From density inequalities to an energy bound: Au¹⁵⁺

The gold ion Au¹⁵⁺ has 64 electrons and a fixed nucleus, with H = Σᵢ(−½∇ᵢ² − 79/rᵢ) + W (continuum, nonrelativistic, atomic units), where W sums 1/rᵢⱼ over 2016 pairs. A state with density ρ has kinetic energy T ≥ K∫ρ^(5/3) with K = 2.235 (Lieb–Thirring, with Frank, Hundertmark, Jex and Nam's constant), and ⟨W⟩ ≥ D(ρ) − C∫ρ^(4/3) with C = 1.68 (Lieb–Oxford), where D is the Hartree energy. Use them to bound Au¹⁵⁺'s lowest energy E.

Bounds are rounded outwards (lower ones down, upper ones up). Gaps and percentages come from the printed numbers.

The Hartree–Fock determinant [Kr] 4d¹⁰ 4f¹⁴ 5s² 5p² ³P gives E ≤ −17791. It has T = 17791 against K∫ρ^(5/3) = 13201, and a repulsion 328 below its Hartree energy against the allowance C∫ρ^(4/3) = 716 (ρ spherically averaged). So Lieb–Thirring gives away 4590, or 26% of T, and Lieb–Oxford 388.

Without W, Lieb–Thirring gives E ≥ −1.471 × 79² × 64^(1/3) ≥ −36723, where the exact shells give −79²(2/2 + 8/8 + 18/18 + 32/32 + 4/50) ≥ −25464. To keep W, use D(ρ) ≥ ∫Vρ − D(σ), which drops D(ρ − σ) ≥ 0. Here σ is a sum of Gaussians of charges q and radii a, with the potential V = Σq erf(r/a)/r. Then E ≥ 64μ − D(σ) + ∫min[Kρ^(5/3) − Cρ^(4/3) − (79/r − V + μ)ρ], minimized over ρ at each point. With (q, a) = (1.2, 0.008), (7, 0.038), (21.2, 0.12), (34.2, 0.35) and μ = −17, E ≥ −27310. That is still 1846 below the bare shells.

Instead, apply Lieb–Thirring only to a share ε of T, just to tame the concave term, and keep the rest exact. As f(ρ) = εKρ^(5/3) − Cρ^(4/3) ≥ −C²ρ/(4εK), that costs about εT + 64C²/(4εK) = 17791ε + 20.2/ε, which suggests ε ≈ 0.034. The full bound is best at ε = 0.033, which leaves 64 electrons in h = −0.4835∇² − 79/r + V − C²/(0.132K), a shift of about 9.57. Then (q, a) = (1.3, 0.011), (5.1, 0.043), (15.9, 0.12), (34.2, 0.36), (7.5, 0.72) gives D(σ) ≤ 6468.42 (the unrounded sum of self-energies near 61.3, 241, 840, 1296, 31.2 and cross terms near 169, 194, 139, 15.3, 718, 543, 59.8, 1617, 184, 360) and, per electron, the lower bounds 1s² −2767.76, 2s² −474.76, 2p⁶ −456.24, 3s² −125.35, 3p⁶ −116.79, 3d¹⁰ −100.91, 4s² −41.46, 4p⁶ −37.84, 4d¹⁰ −31.26, 4f¹⁴ −22.55, 5s² −22.14, 5p² −20.87, so E ≥ −12207.30 − 6468.42 ≥ −18676.

A better line under f is a tangent to its convex envelope g, taken at the local value of σ: f(ρ) ≥ g(σ) + g′(σ)(ρ − σ). For ε = 0.047, g = f above ρ = (C/(2εK))³ = 511, where the determinant has about 17 electrons. Now h = −0.4765∇² − 79/r + V + g′(σ), with (q, a) = (0.16, 0.0056), (1.3, 0.013), (5.3, 0.046), (15.5, 0.12), (35.4, 0.36), (6.4, 0.76). The tables give its terms at a few radii (adding V's parts as rounded), and then its filled levels beside the unscreened ones.

r | σ | V | g′(σ)
0.01 | 76600 | 16 + 94 + 128 + 145 + 111 + 10 = 504 | 221
0.03 | 8560 | 5 + 43 + 114 + 143 + 111 + 9 = 425 | 27.4
0.1 | 1020 | 2 + 13 + 53 + 118 + 108 + 9 = 303 | −4.81
0.3 | 73.4 | 0.5 + 4.3 + 17.7 + 51.6 + 89.8 + 9.0 = 172.9 | −6.72
1 | 0.524 | 0.2 + 1.3 + 5.3 + 15.5 + 35.4 + 6.0 = 63.7 | −6.72

subshell | electrons | −79²/(1.906n²) | determinant's orbital energy | level ≥
1s | 2 | −3274 | −2719 | −2659.95
2s | 2 | −819 | −469 | −461.13
2p | 6 | −819 | −450 | −445.41
3s | 2 | −364 | −121 | −121.00
3p | 6 | −364 | −112 | −113.37
3d | 10 | −364 | −96.1 | −98.78
4s | 2 | −205 | −35.5 | −38.25
4p | 6 | −205 | −31.7 | −34.87
4d | 10 | −205 | −24.8 | −28.53
4f | 14 | −205 | −15.5 | −19.92
5s | 2 | −131 | −13.6 | −19.28
5p | 2 | −131 | −12.4 | −18.06

With D(σ) ≤ 6529.50 (the unrounded sum of self-energies near 1.82, 51.9, 244, 799, 1389, 21.5 and cross terms near 16.6, 20.6, 23.3, 17.8, 1.52, 163, 188, 144, 12.4, 721, 583, 50.3, 1632, 145, 304) and ∫[σg′(σ) − g(σ)] ≤ 235.73, E ≥ −11749.22 − 6529.50 − 235.73 ≥ −18515. Other shares, with σ refitted, give:

ε | constant shift: E ≥ | tangent: E ≥ | gain
0.01 | −19665 | −19662 | 3
0.02 | −18834 | −18800 | 34
0.09 | −19420 | −18641 | 779
0.2 | −21935 | −19193 | 2742

Evaluating each step in the determinant splits the gap (uncertified):

step | constant, ε = 0.033 | tangent, ε = 0.047
Lieb–Oxford | 388 | 388
Lieb–Thirring on εT | 151 | 216
replacing f by a line | 332 | 110
D(ρ − σ) | 1 | 2
the rest (orbital relaxation, mesh and rounding) | 13 | 8

The pointwise, constant and tangent bounds miss the determinant by 54%, 5.0% and 4.1% of its energy. In the last, Lieb–Oxford causes 54% of the gap. The bound −18515 closes 91% of the bare shells' gap. Onsager's smearing, which needs no share of T, gives the best bound, E ≥ −18106. The pointwise, constant and tangent bounds took 0.5, 1 and 6 seconds, but the constant one started from the σ of Onsager's bound, which took 6.